Free energy of the six-state Potts ferromagnet on the square lattice

The infinite square lattice has a site at each integer (x,y). Bonds join sites that differ by (1,0) or (0,1). Each site has one of the colours a, b, c, d, e, f, and δᵢⱼ is 1 for equal colours and 0 otherwise. The Boltzmann weight has a factor 3^δᵢⱼ for each bond. Z sums these weights on a box of N sites with free boundaries. Bound p = lim (ln Z)/N, which is −βf per site.

Bounds are rounded outwards (lower ones down, upper ones up). Gaps and percentages come from the printed numbers, unless stated otherwise.

Give the states a, b, c, d, e, f independent probabilities (9/10, 1/50, 1/50, 1/50, 1/50, 1/50) on every site. By Gibbs–Bogoliubov, p is at least any state's entropy plus its mean log weight, here 0.4860 + (203/125) ln 3, so p ≥ 2.2701.

Order the sites by y, then x, and write the weight as a product of one factor W per site, which depends on that site and on a few earlier ones, its shield. Summing over the last site turns its W into a number R(shield), and so on backwards, so each site multiplies Z by between min R and max R. Moving a positive factor from some sites in one W to their translates in another leaves p unchanged, and can make R more even. Site 0 is the origin, and its shield is the first k of 1, 2, … = (−1,0), (0,−1), (1,−1), (2,−1), (3,−1), (−2,0), (4,−1), (−3,0). Shield states are listed up to permuting the colours.

With nothing moved, only the sites that interact with site 0 matter.
W = 3^(δ₀₁ + δ₀₂), so R(aa) = 9 + 5 = 14, R(ab) = 2×3 + 4 = 10.
Hence 10 ≤ e^p ≤ 14, and 2.302 ≤ p ≤ 2.640.

At k = 3, move factors from 1,2 to 0,3 and 2,3 to 1,0.
W = 3^(δ₀₁ + δ₀₂) · (25/17)^(δ₀₃ − δ₁₂) · (9/8)^(δ₀₁ − δ₂₃), so R(aaa) = 9 + 5×136/225 = 541/45, R(aab) = 1377/200 + 1 + 4×17/25 = 2121/200, R(aba) = 675/136 + 3 + 4 = 1627/136, R(abb) = 3 + 200/51 + 4×8/9 = 1603/153, R(abc) = 27/8 + 3 + 25/17 + 3 = 1475/136.
Hence 1603/153 ≤ e^p ≤ 541/45, and 2.349 ≤ p ≤ 2.487.

At k = 4, move factors from 1,2 to 0,3; 1,3 to 0,4 and 2,3 to 1,0.
W = 3^(δ₀₁ + δ₀₂) · (26/17)^(δ₀₃ − δ₁₂) · (26/23)^(δ₀₄ − δ₁₃) · (22/19)^(δ₀₁ − δ₂₃), so R(aaaa) = 11.50, R(aaab) = 10.52, R(aaba) = 11.32, R(aabb) = 10.56, R(aabc) = 6.8138 + 1 + 0.7391 + 3×0.6538 ≈ 10.51, R(abaa) = 5.313 + 2.654 + 4×0.885 ≈ 11.51, R(abab) = 11.24, R(abac) = 11.01, R(abba) = 10.81, R(abbb) = 10.93, R(abbc) = 10.53, R(abca) = 11.46, R(abcb) = 11.39, R(abcc) = 11.20, R(abcd) = 11.13.
Hence, rounding outwards, 10.51 ≤ e^p ≤ 11.51, and 2.352 ≤ p ≤ 2.444.

Next, arbitrary moved factors are optimized for each side separately, the lower one by a local search. The upper bound is then the Markov entropy decomposition, which replaces the entropy per site by that of a site given its shield. Gaps are relative to Δ = p − 2.1580, the gain over uniformly random states, which is 0.237 at the midpoint of the best bounds.
k | shield states | p ≥ | p ≤ | gap/Δ | time
2 | 2 | 2.302 | 2.640 | 143% | 0.2 s
3 | 5 | 2.366 | 2.485 | 50% | 0.1 s
4 | 15 | 2.377 | 2.430 | 22% | 0.2 s
5 | 52 | 2.379 | 2.426 | 20% | 0.3 s
6 | 203 | 2.387 | 2.408 | 8.9% | 0.8 s
7 | 876 | 2.388 | 2.405 | 7.2% | 5 s
8 | 4,111 | 2.3906 | 2.3992 | 3.6% | 3 s

Adding (1,−1) at k = 3 divides the gap by 2.8, while adding (3,−1) at k = 5 removes 11% of it. The Bethe approximation, 2.3671, lies 9.9% of Δ below the best lower bound. At k = 6, the upper bound is 2.640 with nothing moved, no better with one-site factors, 2.422 with pairs, 2.409 with triples and 2.408 with four-site factors, as with all factors. Leaving one site that doesn't interact with site 0 out of the k = 6 shield raises the unrounded upper bound by these shares of Δ: (1,−1) 66%, (2,−1) 29%, (3,−1) 9.1%, (−2,0) 7.6%.

The local distribution that attains the k = 8 upper bound has, uncertified, ⟨δᵢⱼ⟩ = 0.482, against 0.812 in the product state. With the weight 3^(δᵢⱼ) changed to w^(δᵢⱼ), w = 12/5 gives p ≤ 2.2190 and w = 15/4 gives p ≤ 2.6914. As p is convex in ln w, with slope 2⟨δᵢⱼ⟩, chords to p ≥ 2.3906 prove 0.38 ≤ ⟨δᵢⱼ⟩ ≤ 0.68, averaged over bonds. For the entropy s = p − 2⟨δᵢⱼ⟩ ln(3) that means 0.89 ≤ s ≤ 1.57, out of ln 6 = 1.792.